Partition function of an Ising spin glass on a random cubic graph

Spins σ = ±1 on sites a to n have H = −ΣJσσ′ over 21 bonds.
J = 1: ad, af, bg, bi, ce, cj, de, fg, il
J = −1: bj, gn, hl, jk
J = 3: cf, ei, hm, kn
J = −3: ak, dh, lm, mn
Bound ln Z at kT = 2.

Bounds are rounded outwards (lower ones down, upper ones up), and the gaps between them come from the printed numbers.

As a trial state, keep only the tree af, ak, bi, cf, dh, ei, fg, hm, il, jk, kn, lm, mn. Correlations multiply along it, with t₁ = tanh(1/2) = 0.4621 and t₃ = tanh(3/2) = 0.9051, so the other bonds' J⟨σσ⟩ are: ad via knmh, −t₃⁵; bg via ilmnkaf, −t₁⁴t₃⁴; bj via ilmnk, t₁³t₃³; ce via faknmli, −t₁²t₃⁶; cj via fak, t₁²t₃²; de via hmli, t₁t₃⁴; gn via fak, t₁²t₃²; hl via m, t₃². Gibbs–Bogoliubov adds (t₃² + 2t₁²t₃² + t₁t₃⁴ − t₃⁵ + t₁³t₃³ − t₁⁴t₃⁴ − t₁²t₃⁶)/T to 14 ln 2 + 5 ln cosh(1/2) + 8 ln cosh(3/2), so ln Z ≥ 17.546. Retuning the tree's correlations gives 17.708, with jk moving most, to −0.71.

If a random tree contains each bond with probability ρ, then H is the mean of tree models with couplings J/ρ, and convexity bounds ln Z from above. With the two trees
ad, af, ak, bg, ce, cf, dh, ei, fg, hm, jk, lm, mn
ak, bi, bj, cf, cj, de, ei, gn, hl, il, kn, lm, mn
equally likely, ln Z ≤ 14 ln 2 + (13/2) ln cosh(1) + 5 ln cosh(3/2) + (3/2) ln cosh(3) ≤ 20.265. Weighting all spanning trees by Π|J| makes ρ = |J| times the effective resistance: it runs from about 0.34 on hl to about 0.81 on ei. The unrounded values give 20.295.

Any n sites can hold Σρ ≤ n − 1, and within that limit the best ρ evens out |J|/ρ. Taking the densest part each time, and then contracting it, gives hl, hm, lm, with Σ|J| = 7 for two tree bonds; then ad, ak, dh, kn, mn, with Σ|J| = 13 for four tree bonds; then cf, with Σ|J| = 3 for one tree bond; then ei, with Σ|J| = 3 for one tree bond; then the rest, with Σ|J| = 11 for five tree bonds. So ln Z ≤ 14 ln 2 + 2 ln cosh(7/4) + 4 ln cosh(13/8) + 2 ln cosh(3/2) + 5 ln cosh(11/10) ≤ 20.028, whatever the signs.

Splitting Z by the relative signs of some spins merges them into one, which feels the sum of their fields. Each line bounds one branch's ln Z with its own best ρ, after any constant ΣJσσ′/T among the merged spins.
h = l: field −3d + i; −1/2 + 13 ln 2 + 6 ln cosh(3/2) + 6 ln cosh(1) ≤ 16.247
h = −l: field −3d − i + 6m; 1/2 + 13 ln 2 + ln cosh(3) + 4 ln cosh(13/8) + 2 ln cosh(3/2) + 5 ln cosh(11/10) ≤ 19.971
h = l = e: field c − 2d + 4i; −1/2 + 12 ln 2 + ln cosh(2) + 4 ln cosh(3/2) + 6 ln cosh(1) ≤ 15.168
h = l = −e: field −c − 4d − 2i; −1/2 + 12 ln 2 + ln cosh(2) + 4 ln cosh(3/2) + 6 ln cosh(1) ≤ 15.168
h = −l = e: field c − 2d + 2i + 6m; 1/2 + 12 ln 2 + ln cosh(3) + 5 ln cosh(3/2) + 5 ln cosh(11/10) ≤ 17.964
h = −l = −e: field −c − 4d − 4i + 6m; 1/2 + 12 ln 2 + ln cosh(3) + 2 ln cosh(2) + 3 ln cosh(5/3) + ln cosh(3/2) + 4 ln cosh(9/8) ≤ 19.787
The table sums Z over these branches and those of further splits, giving each its own retuned tree for the lower bound. The spins are picked greedily for the upper bound, in an untimed search. Gaps are relative to ln Z − 14 ln 2, which by enumeration is 8.429.
spins merged | ln Z ≥ | ln Z ≤ | gap | time
hl | 17.678 | 19.995 | 27% | 0.1 s
hle | 17.815 | 19.954 | 25% | 0.2 s
hlei | 17.772 | 19.954 | 26% | 0.5 s
hleij | 17.965 | 19.661 | 20% | 0.7 s
hleijn | 18.040 | 19.303 | 15% | 1 s
hleijna | 18.078 | 18.608 | 6.3% | 2 s
hleijnag | 18.123 | 18.300 | 2.1% | 1 s

Of one ring of 3 bonds, none is frustrated. Enumeration gives the levels −31 (×2), −29 (×10), −27 (×24), −25 (×40), … and ln Z = 18.133. Bethe's choice ρ = 1 gives 18.109, which the bounds already show to be too low. At other temperatures, without branching, ln Z is bounded as follows.
T | tree ≥ | exact | reweighted ≤
8 | 10.31 | 10.37 | 10.54
4 | 12.04 | 12.25 | 12.83
1 | 32.15 | 32.37 | 37.77
1/2 | 62.76 | 62.78 | 74.70